Forces and potentials from energy bounds for ¹A₁ and ³B₂ in two electrons on three charges 3/4 (isosceles triangle with apex angle 90°, R = 2 bohr)

Two electrons move in the continuum around fixed point charges: X(1) and X(3) are each a distance R from X(2), at an angle of 90°, where R = 2. In atomic units Ĥ = h₁ + h₂ + 1/r₁₂, with h = −∇²/2 − (3/4)/r_X(1) − (3/4)/r_X(2) − (3/4)/r_X(3). Energies omit the Coulomb energy among the centres, 2·(9/16)/2 + (9/16)/2.828 ≈ 0.761. The point group is C2v, with X(1) at (0, 1.41, −0.47), X(2) at (0, 0, 0.94) and X(3) at (0, −1.41, −0.47). In each of the sectors ¹A₁ (totally symmetric) and ³B₂ (transforming like y), the levels are E₀ ≤ E₁ ≤ …, with each multiplet counted once. What does an enclosure of E₀ prove about the exact state?

Bounds are rounded outwards (lower ones and ρ down, upper ones up), and the factor 2λ + 2c − s is rounded up. Relative widths come from the printed numbers.

Certified lower bounds on the levels of h include −1.0763 (1a₁), −0.6901 (1b₂), −0.5809 (2a₁), −0.3988 (3a₁), −0.2980 (2b₂) and −0.2797 (3b₂). Their sums bound the levels of Ĥ, as the repulsion is positive. Bazley's projection, 1/r₁₂ ≥ (Q r₁₂ Q)⁻¹ with Q spanned by the pairs of 40 orbitals, restores part of it:

sector | some low configurations without repulsion | Bazley's E₀ ≥ | Bazley's E₁ ≥
¹A₁ | (1a₁)² −2.1526, 1a₁ 2a₁ −1.6572, 1a₁ 3a₁ −1.4751 | −1.6612 | −1.2685
³B₂ | 1a₁ 1b₂ −1.7664, 1a₁ 2b₂ −1.3743, 1a₁ 3b₂ −1.3560 | −1.4351 | −1.1943

A normalized ψ of K correlated Gaussians has λ = ⟨Ĥ⟩ and r = (Ĥ − λ)ψ. Even with half its kinetic energy, h is certified to stay above −1.42. So with T the electrons' kinetic energy and any s > 0, Ĥ + c ≥ (T + s)/2 for c = 2.84 + s/2. Given ρ ≤ E₁ and μ ≥ ⟨r|(Ĥ + c)⁻¹|r⟩, the weighted Temple inequality bounds λ − E₀ by ε = μ(ρ + c)/(ρ − λ). Where Bazley's bound on E₀ is closer, ε is the distance to that. The part χ of ψ orthogonal to the exact state lies above ρ and has ⟨χ|Ĥ − E₀|χ⟩ ≤ ε, so ‖χ‖² ≤ b = ε/(ρ − λ) and ⟨χ|T|χ⟩ ≤ τ = 2ε + (2λ + 2c − s)b. By hydrogen's inequality ⟨χ|1/r|χ⟩ ≤ ‖χ‖‖∇χ‖, its 1/r₁₂ is at most √(bτ), and its Σ1/r over both electrons twice that. For an operator A ≥ 0, √⟨A⟩ obeys the triangle inequality, so the exact mean lies between the two values (√⟨ψ|A|ψ⟩ ± √⟨χ|A|χ⟩)², once the larger is divided by 1 − b. Each step is rounded outwards, with μ covering the rounding of λ, and each ± has one more unit in its last digit for the rounding of the root before it.

¹A₁ has ρ = −1.269, s = 0.5 and c = 3.09. Some smaller bases give:

K | λ | μ | ε | b | τ | √(T in ψ) ± √τ | exact T
32 | −1.64773 | 0.000372 | 0.00179 | 0.00473 | 0.0149 | 0.851 ± 0.124 | [0.52, 0.96]
64 | −1.647860 | 4.17×10⁻⁵ | 0.000201 | 0.000531 | 0.00168 | 0.8509 ± 0.0411 | [0.65, 0.80]
128 | −1.6478743 | 5.35×10⁻⁶ | 0.0000258 | 6.81×10⁻⁵ | 0.000215 | 0.8509 ± 0.0148 | [0.699, 0.750]

At K = 256 (38 s), λ = −1.64787591 and μ = 6.52×10⁻⁷. Rounding up, ε = 0.00000314, b = 0.00000314/0.37887591 = 8.29×10⁻⁶, τ = 2·0.00000314 + 2.39·8.29×10⁻⁶ = 2.61×10⁻⁵ and √(bτ) = 1.48×10⁻⁵.

A | mean in ψ | its root ± √(bound in χ) | exact mean | relative width
T | 0.724074 | 0.85093 ± 0.00512 | [0.715, 0.733] | 2.5%
1/r₁₂ | 0.432844 | 0.65791 ± 0.00386 | [0.427, 0.438] | 2.5%
Σ1/r_X(1) | 1.181893 | 1.08715 ± 0.00546 | [1.170, 1.194] | 2.0%
Σ1/r_X(2) | 1.375938 | 1.17300 ± 0.00546 | [1.363, 1.389] | 1.9%

³B₂ has ρ = −1.195, s = 0.5 and c = 3.09. Some smaller bases give:

K | λ | μ | ε | b | τ | √(T in ψ) ± √τ | exact T
32 | −1.43049 | 0.000374 | 0.00301 | 0.0128 | 0.0422 | 0.939 ± 0.207 | [0.53, 1.34]
64 | −1.430630 | 3.74×10⁻⁵ | 0.000301 | 0.00128 | 0.00422 | 0.9386 ± 0.0651 | [0.76, 1.01]
128 | −1.4306425 | 5.66×10⁻⁶ | 0.0000456 | 0.000194 | 0.000639 | 0.9386 ± 0.0254 | [0.833, 0.930]

At K = 256 (45 s), λ = −1.43064416 and μ = 9.46×10⁻⁷. Rounding up, ε = 0.00000761, b = 0.00000761/0.23564416 = 3.23×10⁻⁵, τ = 2·0.00000761 + 2.82·3.23×10⁻⁵ = 0.000107 and √(bτ) = 5.88×10⁻⁵.

A | mean in ψ | its root ± √(bound in χ) | exact mean | relative width
T | 0.88103 | 0.9386 ± 0.0105 | [0.861, 0.901] | 4.5%
1/r₁₂ | 0.311157 | 0.55781 ± 0.00768 | [0.302, 0.320] | 5.8%
Σ1/r_X(1) | 1.17960 | 1.0861 ± 0.0110 | [1.155, 1.204] | 4.2%
Σ1/r_X(2) | 1.13792 | 1.0667 ± 0.0110 | [1.114, 1.162] | 4.2%

The total energy E is E₀ ∈ [λ − ε, λ] plus the centres' own [0.7613, 0.7614]. The virial theorem gives the force on a uniform stretch, −R dE/dR = E + ⟨T⟩:

state | E | E + ⟨T⟩ | dE/dR | the frame tends to
¹A₁ | [−0.8866, −0.8864] | [−0.1716, −0.1534] | [0.0767, 0.0858] | shrink
³B₂ | [−0.6694, −0.6692] | [0.1916, 0.2318] | [−0.116, −0.095] | expand

The exact means are ordered (with overlapping ones in braces) as follows.
T: ¹A₁ < ³B₂
1/r₁₂: ³B₂ < ¹A₁
Σ1/r_X(1): {³B₂, ¹A₁}
Σ1/r_X(2): ³B₂ < ¹A₁